Bounds along a uniform stretch of HeH₅⁵⁺ (regular octahedron)

Two electrons move in the continuum around fixed nuclei: He and H(1) are the poles of a regular octahedron with every edge R, and H(2), H(3), H(4) and H(5) go round its equator. In atomic units Ĥ = h₁ + h₂ + 1/r₁₂ + 18.8284…/R, with h = −∇²/2 − 2/r_He − 1/r_H(1) − 1/r_H(2) − 1/r_H(3) − 1/r_H(4) − 1/r_H(5), and the last term of Ĥ is the Coulomb energy among the centres. The point group is C4v, with He at (0, 0, 0.61)R, H(1) at (0, 0, −0.81)R and H(2) at (0.71, 0, −0.10)R and the others placed by symmetry. Enclose the lowest singlet and triplet at R = 1, 2 and 3, and the two-electron levels between those sizes.

Bounds are rounded outwards (lower ones down, upper ones up). Gaps come from the printed numbers.

Certified lower bounds on the lowest few levels of h are:

R | 1a₁ | 2a₁ | 1e | 3a₁
1 | −7.191 | −4.977 | −4.499 | −3.121
2 | −4.476 | −3.599 | −3.146 | −2.650
3 | −3.596 | −2.726 | −2.417 | −2.205

The electrons' repulsion is positive, so filling those levels gives a lower bound, called bare. Bazley's bound restores part of the repulsion, by the Cauchy–Schwarz inequality 1/r₁₂ ≥ (Q r₁₂ Q)⁻¹ on a set Q of orbital pairs. Correlated Gaussians give the upper bound. If that lies below Bazley's bound ρ on the next level of the same symmetry (or a later one, if several are treated together), their residual, weighted by the inverse kinetic energy, gives a third lower bound (Temple and Lehmann). The lowest singlet has no node and so is totally symmetric, while for other spins the lower bounds are taken over every symmetry and Gaussians are tried in the likeliest. The leading configurations' weights are uncertified. These first tables omit the Coulomb energy among the centres, and give in brackets the gap to the upper bound as a share of the trial function's mean electron repulsion W.

R | lowest singlet found | W | bare | Bazley | ρ | best enclosure
1 | ¹A₁ (1a₁)² 98% | 1.154 | −14.382 | −13.221 (6.5%) | −11.063 | [−13.1463689, −13.1462910] (0.0068%)
2 | ¹A₁ (1a₁)² 86%, 1a₁ 2a₁ 11% | 0.756 | −8.952 | −8.079 (5.2%) | −7.321 | [−8.039765, −8.039460] (0.040%)
3 | ¹A₁ (1a₁)² 73%, 1a₁ 2a₁ 24% | 0.743 | −7.192 | −6.251 (8.9%) | −5.871 | [−6.185443, −6.184865] (0.078%)

R | lowest triplet found | W | bare | Bazley | ρ | best enclosure
1 | ³A₁ 1a₁ 2a₁ over 99% | 0.785 | −12.168 | −11.385 (3.1%) | −9.709 | [−11.360508, −11.360274] (0.030%)
2 | ³A₁ 1a₁ 2a₁ 98% | 0.488 | −8.075 | −7.575 (1.7%) | −6.677 | [−7.56887, −7.56693] (0.40%)
3 | ³A₁ 1a₁ 2a₁ 97% | 0.352 | −6.322 | −5.954 (2.5%) | −5.497 | [−5.945561, −5.945105] (0.13%)

R | triplet − singlet with Bazley's bounds | with the best
1 | [1.7612910, 1.860726] | [1.7857830, 1.7860949]
2 | [0.464460, 0.51207] | [0.470590, 0.472835]
3 | [0.230865, 0.305895] | [0.239304, 0.240338]

Scaling lengths by R turns R²Ĥ into a kinetic energy plus R times a fixed potential, so for the total energy R²E is concave. At each size a, adding the centres' unrounded energy gives totals L ≤ E ≤ U. Chords of a²L bound R²E from below, and the trial function, of kinetic energy T, gives the tangent a²T + a(U − T)R from above. U is raised by 0.0001, which covers the rounding of T for R ≥ a/2.

a | singlet [L, U] | T | a²L | tangent | halfway to the next size
1 | [5.6820, 5.6823] | 3.9811 | 5.6820 | 3.9811 + 1.7012R | E(1.5) ∈ [2.48, 2.91]
2 | [1.3744, 1.3749] | 2.4843 | 5.4976 | 9.9372 − 2.2188R | E(2.5) ∈ [0.50, 0.71]
3 | [0.0906, 0.0914] | 2.5304 | 0.8154 | 22.7736 − 7.3170R | —

a | triplet [L, U] | T | a²L | tangent | halfway to the next size
1 | [7.4679, 7.4683] | 5.1033 | 7.4679 | 5.1033 + 2.3650R | E(1.5) ∈ [3.29, 3.80]
2 | [1.8453, 1.8474] | 2.9997 | 7.3812 | 11.9988 − 2.3046R | E(2.5) ∈ [0.82, 1.00]
3 | [0.3305, 0.3312] | 2.5005 | 2.9745 | 22.5045 − 6.5079R | —